Two unequal rooms joined by two doors

The hard box 0 < x < 18, 0 < y < 12 has a thin hard wall at x = 11, open for 0 < y < 1 and 7 < y < 12. Bound the lowest levels of the continuum −∇².

Bounds, including those on the lowest level's shift, are rounded outwards (lower ones down, upper ones up). Gaps, percentages and the shift come from the printed numbers.

Without the wall, the first levels are 13π²/1296 = 0.09900 and 25π²/1296 = 0.1904. With the doors shut, the first is 265π²/17424 = 0.1501059. At energy E, the mode sin qy with q = mπ/12 has κ = √(q² − E), and with unit value at the wall and zero at both ends, its slope drops there by D = κ(coth 11κ + coth 7κ).

Weinstein's method lowers the levels by relaxing ψ = 0 on the wall to the single condition ∫gψ dy = 0. Take g = −1 on (1, 1.25), 2 on (1.25, 6.75) and 12 on (6.75, 7), so that G = ∫g sin qy dy = [−cos(q) + 3 cos(5q/4) + 10 cos(27q/4) − 12 cos(7q)]/q. At E = 0.143:

m | κ | D | G | G²/D ≤
1 | 0.272876i | −2.033 | 11.5729 | −65.87
2 | 0.36215 | 0.7291 | 5.0946 | 35.60
3 | 0.6884 | 1.377 | −2.508 | 4.57
4 | 0.9765 | 1.953 | 1.287 | 0.85
5 | 1.253 | 2.506 | 2.155 | 1.86
6 | 1.5246 | 3.049 | −3.167 | 3.29
7 | 1.793 | 3.586 | −1.911 | 1.02
8 | 2.060 | 4.120 | 1.863 | 0.85
9 | 2.3257 | 4.651 | −1.510 | 0.50
10 | 2.5905 | 5.181 | −3.313 | 2.12

The later terms add at most 9.57, for a total of at most −5.64. A negative total means that the constraint removes the one level below E, so λ₁ ≥ 0.143. From above, let ψ solve −∇²ψ = Eψ in each room. Across the doors it is piecewise linear, with 0 at the ends and 0 at 0.5, 5 at 7.5 and 6 at 9.5. Its transform is F = [−10 sin(7q) + 19/2 sin(15q/2) + 29/10 sin(19q/2)]/q². At E = 0.145:

m | κ | D | F | F²D ≤
1 | 0.276516i | −2.864 | 12.883 | −475.3
2 | 0.3594 | 0.7238 | −16.482 | 196.7
3 | 0.6869 | 1.374 | 9.913 | 135.1
4 | 0.9755 | 1.951 | −0.556 | 0.7
5 | 1.2524 | 2.505 | −3.853 | 37.2
6 | 1.524 | 3.048 | 2.161 | 14.3
7 | 1.7926 | 3.585 | 0.987 | 3.5
8 | 2.0595 | 4.119 | −1.402 | 8.1
9 | 2.325 | 4.650 | −0.507 | 1.2
10 | 2.590 | 5.180 | 1.600 | 13.3

The later terms add at most 64.7, for a total of at most −0.5. This has the sign of ∫|∇ψ|² − Eψ², so λ₁ ≤ 0.145. With several functions of each kind the sums become matrices, whose negative eigenvalues count the levels. The first row below starts afresh, with a constant g on each piece of wall and a single hat function in each door, and later rows subdivide these, most finely near the wall's tips.

functions g, ψ | λ₁ | λ₂ | λ₃ | λ₄ | λ₁'s gap/shift | time
1, 2 | 0.1400 to 0.1465 | 0.226 to 0.253 | 0.325 to 0.343 | 0.3708 to 0.3790 | 118% | 0.1 s
6, 5 | 0.14439 to 0.14488 | 0.2438 to 0.2460 | 0.3382 to 0.3401 | 0.3747 to 0.3757 | 8.9% | 0.1 s
12, 12 | 0.144549 to 0.144643 | 0.2445 to 0.2450 | 0.3390 to 0.3393 | 0.3749 to 0.3752 | 1.7% | 0.2 s
24, 27 | 0.144586 to 0.144599 | 0.2446 to 0.2448 | 0.3391 to 0.3392 | 0.3750 to 0.3751 | 0.24% | 0.2 s

The shift of λ₁ from the shut room is 0.005506 to 0.005520, and the table divides by the first. That is 11% of what removing the wall would give, with 50% of it open.